Anisotropic Rabi model with a Stark term: fifth level of a sector

A doublet (σz = ±1, σ₊ = σ₋† = |↑⟩⟨↓|) couples to an untruncated oscillator a. In units of a's quantum,
H = a†a + 2.5σz − 0.5σz a†a + 0.8(aσ₊ + a†σ₋) + 0.2(a†σ₊ + aσ₋).
Enclose the fifth-lowest eigenvalue E among the states that H connects to |0,↓⟩ (no quanta).

Bounds are rounded outwards (lower ones down, upper ones up). Gaps come from the printed numbers.

aσ₊ annihilates |0,↓⟩, and a†σ₊ and a†σ₋ alternately generate |0,↓⟩, |1,↑⟩, |2,↓⟩, |3,↑⟩, |4,↓⟩, …. In this chain d(n) = ⟨n|H|n⟩ and β(n) = ⟨n−1|H|n⟩², counting sites from 0.
|2j,↓⟩: d(2j) = 2j − 2.5 + 0.5(2j) = 3j − 2.5, β(2j) = 0.64(2j).
|2j+1,↑⟩: d(2j+1) = (2j+1) + 2.5 − 0.5(2j+1) = j + 3, β(2j+1) = 0.04(2j+1).
Thus d = −2.5, 3, 0.5, 4, 3.5, 5, 6.5, 6, … and β = 0, 0.04, 1.28, 0.12, 2.56, 0.2, 3.84, 0.28, ….

For any weight q > 0, a link can lower the energy by at most qψ(n)² + (β/q)ψ(n−1)², by a completed square. So H ≥ diag R, with R(n) = d(n) − q(n) − β(n+1)/q(n+1) and q(0) = 0. For the tail, q(2j) = 0.4(2j) and q(2j+1) = 0.1(2j+1) give
R(2j) = 3j − 2.5 − 0.4(2j) − 0.4 = 2.2j − 2.9,
R(2j+1) = j + 3 − 0.1(2j+1) − 1.6 = 0.8j + 1.3.
Beyond site 10, R(n) ≥ R(11) = 5.3 ≥ x = 3.614, so there the pivots of H − x, eliminated inwards by p(n) = d(n) − x − β(n+1)/p(n+1), are at least q(n). From q(11) = 1.1, rounding down:
p(10): 8.886 − 0.44/1.1 → 8.486
p(9): 3.386 − 6.4/8.486 → 2.631
p(8): 5.886 − 0.36/2.631 → 5.749
p(7): 2.386 − 5.12/5.749 → 1.495
p(6): 2.886 − 0.28/1.495 → 2.698
p(5): 1.386 − 3.84/2.698 → −0.038
p(4): −0.114 + 0.2/0.038 → 5.149
p(3): 0.386 − 2.56/5.149 → −0.112
p(2): −3.114 + 0.12/0.112 → −2.043
p(1): −0.614 + 1.28/2.043 → 0.012
p(0): −6.114 − 0.04/0.012 → −9.448
With four negative pivots, Sylvester's law of inertia allows at most four levels below x, so E ≥ 3.614.

Cutting the chain after site 10 can only raise each level (Ritz). At x = 3.616, rounding up:
p(10): 8.884 → 8.884
p(9): 3.384 − 6.4/8.884 → 2.664
p(8): 5.884 − 0.36/2.664 → 5.749
p(7): 2.384 − 5.12/5.749 → 1.494
p(6): 2.884 − 0.28/1.494 → 2.697
p(5): 1.384 − 3.84/2.697 → −0.039
p(4): −0.116 + 0.2/0.039 → 5.013
p(3): 0.384 − 2.56/5.013 → −0.126
p(2): −3.116 + 0.12/0.126 → −2.163
p(1): −0.616 + 1.28/2.163 → −0.024
p(0): −6.116 + 0.04/0.024 → −4.449
Five are negative, so E < 3.616.

Likewise, with more digits and enough sites to converge, for levels 1 to 6:
level | uncoupled | lower | upper
1 | −2.5 | −2.5079 | −2.5078
2 | 0.5 | 0.0335 | 0.0336
3 | 3 | 2.0890 | 2.0891
4 | 3.5 | 3.4378 | 3.4379
5 | 4 | 3.6150 | 3.6151
6 | 5 | 4.8371 | 4.8372
Levels 4 and 5 stay at least 0.177 apart.

Levels 4 to 6 have the mean spacing D ≈ 0.700. Each row is a separate certificate, whose pivots keep more digits than the worked ones.
last site kept | lower (pivots) | upper (chain cut there) | gap/D | time
4 | 2.90 (tail) | 5.39 | 3.6 | 3 ms
5 | 3.47 | 4.88 | 2.0 | 3 ms
7 | 3.566 | 3.637 | 0.10 | 3 ms
8 | 3.6133 | 3.6158 | 0.0036 | 3 ms
10 | 3.614999 | 3.615011 | 1.7e-5 | 4 ms
12 | 3.615007374 | 3.615007393 | 2.7e-8 | 4 ms
(tail): set by the least R further out.

The uncertified eigenvector's largest weights are 57.9% on |5,↑⟩, 30.6% on |6,↓⟩ and 4.3% on |3,↑⟩, with ⟨a†a⟩ ≈ 5.23 and ⟨σz⟩ ≈ 0.358.